The transverse-field Ising model on a 13-site fragment of the body-centred cubic lattice, at Γ = 0.5

With Pauli matrices on 13 sites, H = C − Γ Σ Xᵢ and C = Σ J ZᵢZⱼ over 24 bonds:
J = −1 on 1–2, 1–3, 1–4, 2–5, 2–7, 2–8, 3–6, 3–7, 3–9, 4–7, 4–8, 4–9, 5–10, 5–11, 6–10, 6–12, 7–10, 7–11, 7–12, 8–11, 9–12, 10–13, 11–13, 12–13
Bound the lowest energy E₀.

Bounds are rounded outwards (lower ones down, upper ones up), and the values g(b) are rounded down before they are summed. Errors come from the printed bounds.

C is least, −24, in 2 configurations, such as all up. So −24 − 13×0.5 = −30.5 ≤ E₀ ≤ −24. Give each site half of its bonds' energy, of size at most ½Σ|J|. Xᵢ anticommutes with that, so E₀ ≥ −6×√(0.5² + 1.5²) − 6×√(0.5² + 2²) − √(0.5² + 3²) ≥ −24.898.

No off-diagonal element is positive, so E₀ ≥ min Hψ/ψ over configurations, for any ψ > 0 (Barta). Take ψ = r^(C/2) with r = 0.6. If flipping site i raises C by 2bᵢ, then Hψ/ψ = Σ g(bᵢ) with g(b) = −b/2 − 0.5×0.6ᵇ, which is at least −3.024 at b = 6, −2.065 at 4, −1.608 at 3, −1.18 at 2, −0.8 at 1, −0.5 at 0, −0.334 at −1, −0.389 at −2, −0.815 at −3, −1.859 at −4, −7.717 at −6. The worst configuration at 8 of the 21 values of C:
C | configurations | down spins of the worst | Hψ/ψ
−24 | 2 | {} | g(6) + 6g(4) + 6g(3) ≥ −25.062
−18 | 12 | {1} | g(6) + 3g(4) + 5g(3) + 3g(2) + g(−3) ≥ −21.614
−16 | 12 | {2} | 6g(4) + 3g(3) + 3g(1) + g(−4) ≥ −21.473
−12 | 80 | {7} | 6g(3) + 6g(2) + g(−6) ≥ −24.445
−6 | 584 | {1,7} | 5g(3) + 3g(2) + 3g(0) + g(−3) + g(−6) ≥ −21.612
0 | 1640 | {1,7,8} | 4g(3) + 2g(2) + 2g(0) + 2g(−2) + 2g(−3) + g(−6) ≥ −19.917
8 | 318 | {2,3,4,11} | 2g(4) + 2g(1) + 2g(−1) + g(−2) + 2g(−3) + 4g(−4) ≥ −15.853
24 | 2 | {2,3,4,10,11,12} | 6g(−3) + 6g(−4) + g(−6) ≥ −23.761
The other 13 values of C give at least −20.144, so Barta's bound is E₀ ≥ −25.062.

The eigenvector certifies −24.45878 ≤ E₀ ≤ −24.45877. It has mean X ≈ 0.14, and weight ≈ 0.94 on the 2 minima of C. Optimized Barta and Rayleigh bounds, with sizes counted after symmetry, and errors from that upper end relative to the 0.45877 that it gains below −24:
  log ψ ∝ C (1 parameter): −25.038 (126%) and −24.381 (17%)
  a weight per bond (3 parameters): −24.886 (93%) and −24.386 (16%)
  + ZᵢZⱼ at distance 2 (9 parameters): −24.478 (4.2%) and −24.447 (2.6%)
  + all ZᵢZⱼ (12 parameters): −24.472 (2.9%) and −24.4523 (1.4%)
  + any function of each bᵢ (19 parameters, 0.2 s): −24.4599 (0.25%) and −24.45843 (0.074%)
Minimizing ⟨H⟩ subject only to ⟨O†O⟩ ≥ 0 needs no enumeration. It gives −24.517 (13%; 39 moments) with O spanned by 1 and single Paulis, −24.517 (13%; 84 moments) with bond ZZ too and −24.45917 (0.087%; 548 moments, 0.6 s) with all bond strings.

The two simple lower bounds at other fields, each retuned:
Γ | anticommutation ≥ | r | Barta ≥ | E₀ ≤
0.25 | −24.23 | 0.53 | −24.35 | −24.11
1 | −27.40 | 0.698 | −27.59 | −25.84
3 | −46.01 | 0.8553 | −46.07 | −41.53
10 | −132.30 | 0.9515 | −132.33 | −130.60